Relaxation rate of a birth–death process with stimulated and spontaneous emission

A count n = 0, 1, 2, … rises by one at rate b(n) = 0.25n(n − 1) + 6(n + 1) (pairwise autocatalysis + stimulated and spontaneous emission) and falls by one at rate d(n) = n + 0.1n(n − 1)(n − 2) (decay + three-body loss). Bound the generator's gap Δ, with no cut-off on n.

Bounds are rounded outwards (lower ones down, upper ones up), and the constant B in Hardy's inequality is rounded up. Percentages come from the printed bounds.

For any observable f, the differences f(n+1) − f(n) decay under a tridiagonal matrix whose row n is −d(n), a(n) = b(n) + d(n+1), −b(n+1). Constants drop out, so its lowest level is Δ. A positive trial vector with successive ratios v(n) gives Chen's Barta-type bound Δ ≥ inf κ(n), κ = a(n) − d(n)/v(n−1) − b(n+1)v(n).
With v = 1, κ = 0.3n² − 0.8n − 5, and runs −5, −5.5, −5.4, −4.7, −3.4, −1.5, …. Its least value is at n = 1, and gives no bound.

From π(n+1)/π(n) = b(n)/d(n+1), the equilibrium π runs 0.000012, 0.000071, 0.00042, 0.0022, 0.0087, 0.026, 0.059, 0.10, 0.15, 0.17, 0.16, 0.13, 0.089, 0.054, 0.028, 0.013, 0.0056, 0.0021, …, with median 9. Hardy's inequality gives Δ ≥ 1/(4B), where B is the largest product of a tail's probability and the resistance Σ1/(πb) between it and the median. From the unrounded π, the largest on each side are 0.0000118 × 15501 for n ≤ 0 and 0.322 × 0.146 for n ≥ 11. So Δ ≥ 1/(4 × 0.183) ≥ 1.36.

To force κ ≥ x, take p(n) = b(n+1)v(n) from the pivots p(n) = a(n) − x − b(n)d(n)/p(n−1):
n | b | d | a | p at x = 4.9, rounded down | at 5.1, up
0 | 6 | 0 | 7 | 2.1 | 1.9
1 | 12 | 1 | 14 | 3.38 | 2.59
2 | 18.5 | 2 | 22.1 | 6.25 | 2.72
3 | 25.5 | 3.6 | 31.9 | 12.3 | −6.95
4 | 33 | 6.4 | 44 | 21.9 | –
5 | 41 | 11 | 59 | 33.5 | –
6 | 49.5 | 18 | 77.5 | 46 | –
7 | 58.5 | 28 | 100.1 | 59.5 | –
8 | 68 | 41.6 | 127.4 | 74.9 | –
9 | 78 | 59.4 | 160 | 93.2 | –
10 | 88.5 | 82 | 198.5 | – | –
As p(9) ≥ b(10), continue with v = 1. Then κ(10 + j) − 4.9 ≥ 0.3j² + 5.2j + 12.1 ≥ 0, so Δ ≥ 4.9. The pivot −6.95 shows that a finite block has a level at or below 5.1, so Δ ≤ 5.1.

The same two tests, with x optimized:
pivots kept | tail v | Δ ≥ | Δ ≤ | width over the best upper bound | seconds
2 | 1 | none | 5.58 | – | 0.04
5 | 1 | none | 5.027 | – | 0.04
7 | 1 | none | 5.003 | – | 0.04
9 | 1 | 4.42 | 4.9954 | 12% | 0.04
11 | 1 | 4.9867 | 4.9927 | 0.12% | 0.04
14 | 1 | 4.99102 | 4.99138 | 0.0072% | 0.04
16 | 1 | 4.99115 | 4.99121 | 0.0012% | 0.04

So 4.99115 ≤ Δ ≤ 4.99121, a width of 0.0012% of the upper bound. Hardy reaches 27% of that bound. The test function n has ⟨b⟩/Var n ≈ 84.5/5.63, about 3.01 times that bound (uncertified).